A band-filling lower bound for the Hubbard model on the square lattice at n = 1/4

Spin-½ electrons move on an infinite two-dimensional lattice. The bond vectors, in the lattice basis, are (1,0), (0,1). Each site has four bonds.

  H = −Σ_bonds t T_ij + Σ_sites U d_i,

with T_ij = Σ_σ (c†_iσ c_jσ + h.c.), n_i = n_i↑ + n_i↓ and d_i = n_i↑ n_i↓. Here t = 1 and U = 6. There are n = 1/4 electrons per site, and e is the ground-state energy per site. How well does Pauli's principle for the Hubbard operators bound e?

Bounds are rounded outwards (lower ones down, upper ones up). Gaps come from the printed numbers.

All sites are equivalent, so a ground state averaged over lattice symmetries and spin rotations has ⟨n_iσ⟩ = 1/8. Split c_σ into ξ_σ = c_σ(1 − n_−σ) and η_σ = c_σ n_−σ. Their mean anticommutators are 7/8 and 1/8, with no cross term. On a site Σ_σ η†η = 2d and ξ†η = 0, so for any μ and λ, H − μN is a quadratic form in (ξ, η). Each level ε of the hopping matrix gives it the block [[ε − μ, ε − λ], [ε − λ, ε − μ + 3]]. Since 0 ≤ A†A ≤ {A, A†} for any sum A of these operators, the matching block of occupations lies between 0 and diag(7/8, 1/8). Its least energy f is the sum of the negative eigenvalues of that diagonal matrix times the form's block. They solve E² − τE + D = 0, with τ the product's trace and D its determinant. With both spins,
  e ≥ 0.25μ + 2 avg f(ε),
where avg is the mean over the levels.

The band is ε = −2 cos k₁ − 2 cos k₂. Let w sum the products of t over the walks of j steps from the origin to each site. By j:
    1: 1 on (−1,0), (0,−1), (0,1), (1,0). Σw² = 4.
    2: 4 on (0,0); 2 on (−1,−1), (−1,1), (1,−1), (1,1); 1 on (−2,0), (0,−2), (0,2), (2,0). Σw² = 36.
    3: 9 on (−1,0), (0,−1), (0,1), (1,0); 3 on (−2,−1), (−2,1), (−1,−2), (−1,2), (1,−2), (1,2), (2,−1), (2,1); 1 on (−3,0), (0,−3), (0,3), (3,0). Σw² = 400.
    4: 36 on (0,0); 24 on 4 sites; 16 on 4 sites; 6 on 4 sites; 4 on 8 sites; 1 on 4 sites. Σw² = 4900.
    5: 100 on 4 sites; 50 on 8 sites; 25 on 4 sites; 10 on 8 sites; 5 on 8 sites; 1 on 4 sites. Σw² = 63504.
    6: 400 on (0,0); 300 on 4 sites; 225 on 4 sites; 120 on 4 sites; 90 on 8 sites; 36 on 4 sites; 20 on 4 sites; 15 on 8 sites; 6 on 8 sites; 1 on 4 sites. Σw² = 853776.
The moment M_j = avg ε^j is (−1)^j w at the start, and M_2j = Σw². So M_2 = 4, M_4 = 36, M_6 = 400 and M_8 = 4900, and odd ones vanish.

A site's |t| add up to 4, so x = ε/4 lies in [−1, 1], and any polynomial p(x) ≤ f there gives a bound. It suffices that p ≤ 0, p ≤ τ and p² − τp + D ≥ 0, which exact root isolation confirms. The mean of x^j is M_j/4^j, shown rounded where it is long.
  μ = −4, λ = −4: τ = ε + 4.375, D = 0.328125ε + 1.3125, p = −0.001, and −1 + 2(−0.001) gives e ≥ −1.0020.
  μ = −2.5, λ = −3.4: τ = ε + 2.875, D = 0.13125ε + 1533/6400, p = −0.692x⁴ + 0.727x³ − 0.052x² − 0.073x − 0.008, and −0.625 + 2(−0.008 − 0.052 × 0.25 − 0.692 × 0.14063) gives e ≥ −0.8617.
  μ = −2.7, λ = −3.3: τ = ε + 3.075, D = 0.196875ε + 63/128, p = −0.419x⁶ + 0.789x⁵ − 0.361x⁴ − 0.07x³ + 0.056x² + 0.001x − 0.003, and −0.675 + 2(−0.003 + 0.056 × 0.25 − 0.361 × 0.14063 − 0.419 × 25/256) gives e ≥ −0.8364.
For the last, with each entry rounded from its exact value:
ε | τ | D | roots | f | p
−4 | −0.925 | −0.295 | −1.176, 0.251 | −1.176 | −1.447
−3 | 0.075 | −0.098 | −0.278, 0.353 | −0.278 | −0.319
−2 | 1.075 | 0.098 | 0.101, 0.974 | 0 | −0.035
−1 | 2.075 | 0.295 | 0.154, 1.921 | 0 | −0.001
0 | 3.075 | 0.492 | 0.169, 2.906 | 0 | −0.003
1 | 4.075 | 0.689 | 0.177, 3.898 | 0 | −0.001
2 | 5.075 | 0.886 | 0.181, 4.894 | 0 | −0.002
3 | 6.075 | 1.083 | 0.184, 5.891 | 0 | −0.002
4 | 7.075 | 1.280 | 0.186, 6.889 | 0 | −0.007

Upper bounds come from trial states. Uncorrelated sites, filled at random so as to minimize just the on-site terms, have energy 0. A Hartree–Fock state with no appreciable local spins and about equal densities on all sites gives e ≤ −0.7218. Separate strips holding 7/8 of the bonds, in matrix-product states of bond dimension 50, give e ≤ −0.6996. A gap is the distance from a lower bound to −0.7218, relative to the energy 0.7218 gained over the uncorrelated sites.

Higher degrees use longer walks:
highest degree allowed | μ | λ | lower bound | gap | seconds
2 | −4 | −4 | −1.0020 | 39% | 0.2
4 | −2.5 | −3.4 | −0.8617 | 19% | 0.2
6 | −2.7 | −3.3 | −0.8364 | 16% | 0.2
8 | −2.5 | −3.23 | −0.8197 | 14% | 0.1
12 | −2.5 | −3.12 | −0.8088 | 12% | 0.2
16 | −2.5 | −3.07 | −0.8054 | 12% | 0.3
24 | −2.46 | −3.02 | −0.8023 | 11% | 0.6

Bounding the two parts of H separately gives −0.8205 for the free band (at degree 24) and 0 for the on-site term, a gap of 14%. With λ = μ, so that no multiple of ξ†η = 0 is added to H − μ Σ c†c, degree 24 gives −0.8132 in place of −0.8023.

Anderson's bound instead spreads one cell of H − μN over equivalent terms of an operator h on the sites 01 02 10 11 12 21, numbered from 1, and takes its lowest level over all particle numbers. Sites are named by position, so 10 is the site at (1,0). The best weights, at μ = −3.38, round to
  h = −0.4(T_12 + T_25)/2 − 0.89(T_14 + T_45)/2 − 0.71(T_34 + T_46)/2 + 1.94(d_1 + d_5)/2 + 0.56 d_2 + 1.03(d_3 + d_6)/2 + 2.47 d_4 + 1.09(n_1 + n_5)/2 + 0.33 n_2 + 0.57(n_3 + n_6)/2 + 1.39 n_4.
With 0, 1, 2, … electrons the lowest levels are about 0.00, −0.105, −0.105, 0.16, 0.49, 1.05, 1.76, 2.52, 3.52, 4.77, 6.21, 8.67, 12.76. The proved minimum gives e ≥ −0.1052 − 3.38 × 0.25 = −0.9502. A separate certificate, not shown, has less rounded coefficients, and its own minimum over all particle numbers gives −0.9501.
Below, n varies, and new upper bounds are from mean-field states.
n | separate parts | degree 24 | cluster | upper bound
1/4 | −0.8205 | −0.8023 | −0.9501 | −0.7218
1/2 | −1.3207 | −1.2000 | −1.4429 | −0.9517
3/4 | −1.5699 | −1.2329 | −1.3904 | −0.8198
1 | −1.6374 | −0.8573 | −0.9799 | −0.5926
The cluster never beats the degree-24 bound here.

Result: −0.8023 ≤ e ≤ −0.7218, a gap of 11%. The lower bound comes from band filling at degree 24, by a separate certificate that is not shown.